One electron in C₄Li₄³⁵⁺, with neighbouring nuclei 0.8 bohr apart

Nuclei of charges 6, 6, 6, 6, 3, 3, 3 and 3 are fixed on one and then the other inscribed tetrahedron of a cube of edge 0.8 bohr. In atomic units and in the continuum, an electron has h = −∇²/2 − Σ Zₖ/rₖ. Bound its lowest level E.

Final and intermediate bounds are rounded outwards (lower ones down, upper ones up), with their coefficients rounded in the safe direction and distances between nuclei down. Gaps come from the printed bounds.

1. The united atom. With kinetic shares 1/6, 1/6, 1/6, 1/6, 1/12, 1/12, 1/12, 1/12, h is an average of atoms of charge 36, so E ≥ −36²/2 = −648.

2. One function on each nucleus. With K = (κ² − ∇²)/2, each 1/rₖ is K/κ on e^(−κrₖ) and at most K/(2κ) on its K-orthogonal complement (Coulomb Sturmians). In K's inner product their normalized overlap is S = (1 + κd)e^(−κd) at distance d. So h's nth level is at least −κ²/2 if Σ Zₖ + λₙ ≤ 2κ, where λₙ is the nth largest eigenvalue of SₖₗZₗ.
At κ = 21.1, S is at most 0.0001 (d = 0.8), 0.0001 (d = 0.8√2) and 0.0001 (d = 0.8√3), and λ₁ is at most the largest row sum with the weights 1, 1, 1, 1, 0.01, 0.01, 0.01, 0.01:
nuclei 1, 2, 3 and 4: 6 + 0.09·0.0001 + 18·0.0001 + 0.03·0.0001 ≤ 6.002
nuclei 5, 6, 7 and 8: 3 + (18·0.0001 + 0.09·0.0001 + 6·0.0001)/0.01 ≤ 3.241
As 36 + 6.002 ≤ 2·21.1, E ≥ −21.1²/2 ≥ −222.61.

3. A ball around each nucleus. For any vector field F, −∇² ≥ div F − F². Take F outward, of size Z(1 − x²) with x = r/a, in disjoint balls of radius a, and zero outside. In a ball that leaves the potential −W, with W ≤ Z²(1 − x²)²/2 + 2Zx/a + Σ Zₖ/(dₖ − ax), summed over the other nuclei at distances dₖ. That sum is convex, so it lies below its chord. The resulting quartic is convex for x ≥ 0.6, and below that x² − x⁴/2 ≥ 0.82x². Outside the balls the attraction is harmonic, so it peaks on a surface, where it's below W. Hence E ≥ −max W.
Nuclei 1, 2, 3 and 4, a = 0.4: the chord runs from 9/0.8 + 18/1.131 + 3/1.385 ≤ 29.34 to 9/0.4 + 18/0.731 + 3/0.985 ≤ 50.17, so
W ≤ 47.34 + 50.83x − 36x² + 18x⁴ ≤ max(47.34 + 0.6·50.83 − 0.36·29.52, 80.17) = 80.17.
Nuclei 5, 6, 7 and 8, a = 0.4: the chord runs from 18/0.8 + 9/1.131 + 6/1.385 ≤ 34.79 to 18/0.4 + 9/0.731 + 6/0.985 ≤ 63.41, so
W ≤ 39.29 + 43.62x − 9x² + 9x⁴/2 ≤ max(39.29 + 0.6·43.62 − 0.36·7.38, 78.41) = 78.41.
So E ≥ −80.17.

4. A trial state. Put e^(−s) at nucleus 1, with s = 6r. Its kinetic energy is (1/2)·6², and its potential is 6·v(s), with v = 1/s − (1/s + 1)e^(−2s).
Charge 6 at the centre: v = 1.
Charge 9 at distance 0.8: s = 4.8 and v ≥ 0.20825.
Charge 18 at distance 0.8√2: s ≤ 6.7883 and v ≥ 0.14731.
Charge 3 at distance 0.8√3: s ≤ 8.3139 and v ≥ 0.12028.
So E ≤ (1/2)·6² − 6·(6 + 9·0.20825 + 18·0.14731 + 3·0.12028) ≤ −47.32.

Result: −80.17 ≤ E ≤ −47.32. Relative to the trial state's total binding, 47.32, the gaps are 1269% (united atom), 370% (Sturmians) and 69.4% (balls). A Gaussian basis gives −49.58 (uncertified), 30.59 above the lower bound and 2.26 below the upper. The nuclei repel by 216/0.8 + 270/(0.8√2) + 72/(0.8√3) ≥ 560.61, so the total is at least 480.44, above the −18 of separated nuclei.

Second case. Nuclei of charges 6, 6, 6, 6, 3, 3, 3 and 3 are fixed on one and then the other inscribed tetrahedron of a cube of edge 1.2 bohr.

1. The united atom. As in the last case.

2. A ball around each nucleus.
Nuclei 1, 2, 3 and 4, a = 0.6: the chord runs from 9/1.2 + 18/1.697 + 3/2.078 ≤ 19.56 to 9/0.6 + 18/1.097 + 3/1.478 ≤ 33.44, so
W ≤ 37.56 + 33.88x − 36x² + 18x⁴ ≤ max(37.56 + 33.88²/(4·29.52), 53.44) = 53.44.
Nuclei 5, 6, 7 and 8, a = 0.6: the chord runs from 18/1.2 + 9/1.697 + 6/2.078 ≤ 23.20 to 18/0.6 + 9/1.097 + 6/1.478 ≤ 42.27, so
W ≤ 27.7 + 29.07x − 9x² + 9x⁴/2 ≤ max(27.7 + 0.6·29.07 − 0.36·7.38, 52.27) = 52.27.
So E ≥ −53.44.

3. A trial state. Put e^(−s) at nucleus 1, with s = 6r. Its kinetic energy is (1/2)·6², and its potential is 6·v(s), with v = 1/s − (1/s + 1)e^(−2s).
Charge 6 at the centre: v = 1.
Charge 9 at distance 1.2: s = 7.2 and v ≥ 0.13888.
Charge 18 at distance 1.2√2: s ≤ 10.183 and v ≥ 0.098202.
Charge 3 at distance 1.2√3: s ≤ 12.471 and v ≥ 0.080186.
So E ≤ (1/2)·6² − 6·(6 + 9·0.13888 + 18·0.098202 + 3·0.080186) ≤ −37.54.

Result: −53.44 ≤ E ≤ −37.54. Relative to the trial state's total binding, 37.54, the gaps are 1626% (united atom) and 42.4% (balls). The nuclei repel by 216/1.2 + 270/(1.2√2) + 72/(1.2√3) ≥ 373.74, so the total is at least 320.3, above the −18 of separated nuclei.

Third case. Nuclei of charges 6, 6, 6, 6, 3, 3, 3 and 3 are fixed on one and then the other inscribed tetrahedron of a cube of edge 1.65 bohr.

1. The united atom. As in the last case.

2. A ball around each nucleus.
Nuclei 1, 2, 3 and 4, a = 0.825: the chord runs from 9/1.65 + 18/2.333 + 3/2.857 ≤ 14.22 to 9/0.825 + 18/1.508 + 3/2.032 ≤ 24.33, so
W ≤ 32.22 + 24.66x − 36x² + 18x⁴ ≤ max(32.22 + 24.66²/(4·29.52), 38.88) = 38.88.
Nuclei 5, 6, 7 and 8, a = 0.825: the chord runs from 18/1.65 + 9/2.333 + 6/2.857 ≤ 16.87 to 18/0.825 + 9/1.508 + 6/2.032 ≤ 30.74, so
W ≤ 21.37 + 21.15x − 9x² + 9x⁴/2 ≤ max(21.37 + 0.6·21.15 − 0.36·7.38, 38.02) = 38.02.
So E ≥ −38.88.

3. A trial state. Put e^(−s) at nucleus 1, with s = 6r. Its kinetic energy is (1/2)·6², and its potential is 6·v(s), with v = 1/s − (1/s + 1)e^(−2s).
Charge 6 at the centre: v = 1.
Charge 9 at distance 1.65: s = 9.9 and v ≥ 0.10101.
Charge 18 at distance 1.65√2: s ≤ 14.001 and v ≥ 0.071423.
Charge 3 at distance 1.65√3: s ≤ 17.148 and v ≥ 0.058315.
So E ≤ (1/2)·6² − 6·(6 + 9·0.10101 + 18·0.071423 + 3·0.058315) ≤ −32.21.

Result: −38.88 ≤ E ≤ −32.21. Relative to the trial state's total binding, 32.21, the gaps are 1912% (united atom) and 20.7% (balls). The nuclei repel by 216/1.65 + 270/(1.65√2) + 72/(1.65√3) ≥ 271.81, so the total is at least 232.93, above the −18 of separated nuclei.